Anisotropic chiral Rabi model: which of two sectors lies lower

A doublet (σz = ±1, σ₊ = σ₋† = |↑⟩⟨↓|) couples to untruncated oscillators a and b. In units of a's quantum,
H = a†a + b†b + 1.5σz + 0.8(aσ₊ + a†σ₋) + (b†σ₊ + bσ₋).
E₁ is the lowest energy among the states that H connects to |0,0,↓⟩ (no quanta in a, none in b), and E₂ the same for |0,1,↓⟩. Enclose E₂ − E₁.

Bounds are rounded outwards (lower ones down, upper ones up), and pivots are rounded down. Gaps come from the printed numbers.

First sector. aσ₊ annihilates |0,0,↓⟩, and b†σ₊ and a†σ₋ alternately generate |0,0,↓⟩, |0,1,↑⟩, |1,1,↓⟩, |1,2,↑⟩, |2,2,↓⟩, …. In this chain d(n) = ⟨n|H|n⟩ and β(n) = ⟨n−1|H|n⟩², counting sites from 0.
|j,j,↓⟩: d(2j) = j + j − 1.5 = 2j − 1.5, β(2j) = 0.64j.
|j,j+1,↑⟩: d(2j+1) = j + (j+1) + 1.5 = 2j + 2.5, β(2j+1) = j+1.
Thus d = −1.5, 2.5, 0.5, 4.5, 2.5, 6.5, 4.5, 8.5, … and β = 0, 1, 0.64, 2, 1.28, 3, 1.92, 4, ….

Second sector. aσ₊ annihilates |0,1,↓⟩, and b†σ₊ and a†σ₋ alternately generate |0,1,↓⟩, |0,2,↑⟩, |1,2,↓⟩, |1,3,↑⟩, |2,3,↓⟩, ….
|j,j+1,↓⟩: d(2j) = j + (j+1) − 1.5 = 2j − 0.5, β(2j) = 0.64j.
|j,j+2,↑⟩: d(2j+1) = j + (j+2) + 1.5 = 2j + 3.5, β(2j+1) = j+2.
Thus d = −0.5, 3.5, 1.5, 5.5, 3.5, 7.5, 5.5, 9.5, … and β = 0, 2, 0.64, 3, 1.28, 4, 1.92, 5, ….

In the first sector, ψ = (50, −13, 5, −1) has Σψ² = 2695 and Σdψ² = −3750 + 422.5 + 12.5 + 4.5 = −3310.5, and the links subtract 2(650√1 + 65√0.64 + 5√2) ≥ 1418.1, so ⟨H⟩ ≤ (−3310.5 − 1418.1)/2695 ≤ −1.754. For any weight q > 0, a link can lower the energy by at most qψ(n)² + (β/q)ψ(n−1)², by a completed square. So H ≥ diag R, with R(n) = d(n) − q(n) − β(n+1)/q(n+1) and q(0) = 0. In the second sector, q(2j) = 1.6j and q(2j+1) = 1.6(j+2) give
R(2j) = 2j − 0.5 − 1.6j − 0.625 = 0.4j − 1.125,
R(2j+1) = 2j + 3.5 − 1.6(j+2) − 0.4 = 0.4j − 0.1.
Beyond site 3, R(n) ≥ R(4) = −0.325 ≥ x = −0.982, so there the pivots of H − x, eliminated inwards by p(n) = d(n) − x − β(n+1)/p(n+1), are at least q(n). From q(4) = 3.2, rounding down:
p(3): 6.482 − 1.28/3.2 → 6.082
p(2): 2.482 − 3/6.082 → 1.988
p(1): 4.482 − 0.64/1.988 → 4.16
p(0): 0.482 − 2/4.16 → 0.001
All are positive, so E₂ ≥ −0.982 > −1.754 ≥ E₁.

Conversely, for E₂, ψ = (20, −7, 3, −1) has Σψ² = 459 and Σdψ² = −200 + 171.5 + 13.5 + 5.5 = −9.5, and the links subtract 2(140√2 + 21√0.64 + 3√3) ≥ 439.97, so ⟨H⟩ ≤ (−9.5 − 439.97)/459 ≤ −0.979. For E₁, q(2j) = 1.6j and q(2j+1) = 1.6(j+1) give
R(2j) = 2j − 1.5 − 1.6j − 0.625 = 0.4j − 2.125,
R(2j+1) = 2j + 2.5 − 1.6(j+1) − 0.4 = 0.4j + 0.5.
Beyond site 3, R(n) ≥ R(4) = −1.325 ≥ x = −1.757, and from q(4) = 3.2:
p(3): 6.257 − 1.28/3.2 → 5.857
p(2): 2.257 − 2/5.857 → 1.915
p(1): 4.257 − 0.64/1.915 → 3.922
p(0): 0.257 − 1/3.922 → 0.002
Hence 0.772 ≤ E₂ − E₁ ≤ −0.979 + 1.757 = 0.778.

With more digits, and the two gaps' sum relative to the splitting of about 0.774:
last site kept | E₁ | E₂ | both gaps/splitting | decided | time
1 | [−1.760, −1.736] | [−0.990, −0.949] | 0.084 | yes | 6 ms
2 | [−1.7587, −1.7520] | [−0.9833, −0.9744] | 0.020 | yes | 9 ms
3 | [−1.75507, −1.75483] | [−0.98090, −0.98040] | 9.6e-4 | yes | 7 ms
4 | [−1.755035, −1.755003] | [−0.980808, −0.980747] | 1.2e-4 | yes | 8 ms
So 0.774195 ≤ E₂ − E₁ ≤ 0.774288 from the last row, against 1 without the coupling. The last row's upper states have ⟨a†a⟩ ≈ 0.0112, ⟨b†b⟩ ≈ 0.0721 and ⟨σz⟩ ≈ −0.878, against ⟨a†a⟩ ≈ 0.0178, ⟨b†b⟩ ≈ 1.12 and ⟨σz⟩ ≈ −0.794 (uncertified).

With the couplings scaled by λ:
λ | E₂ − E₁
0.25 | [0.984, 0.985]
0.5 | [0.939, 0.940]
0.75 | [0.867, 0.868]
1 | [0.774, 0.775]
1.25 | [0.665, 0.666]
1.5 | [0.548, 0.549]
2 | [0.320, 0.321]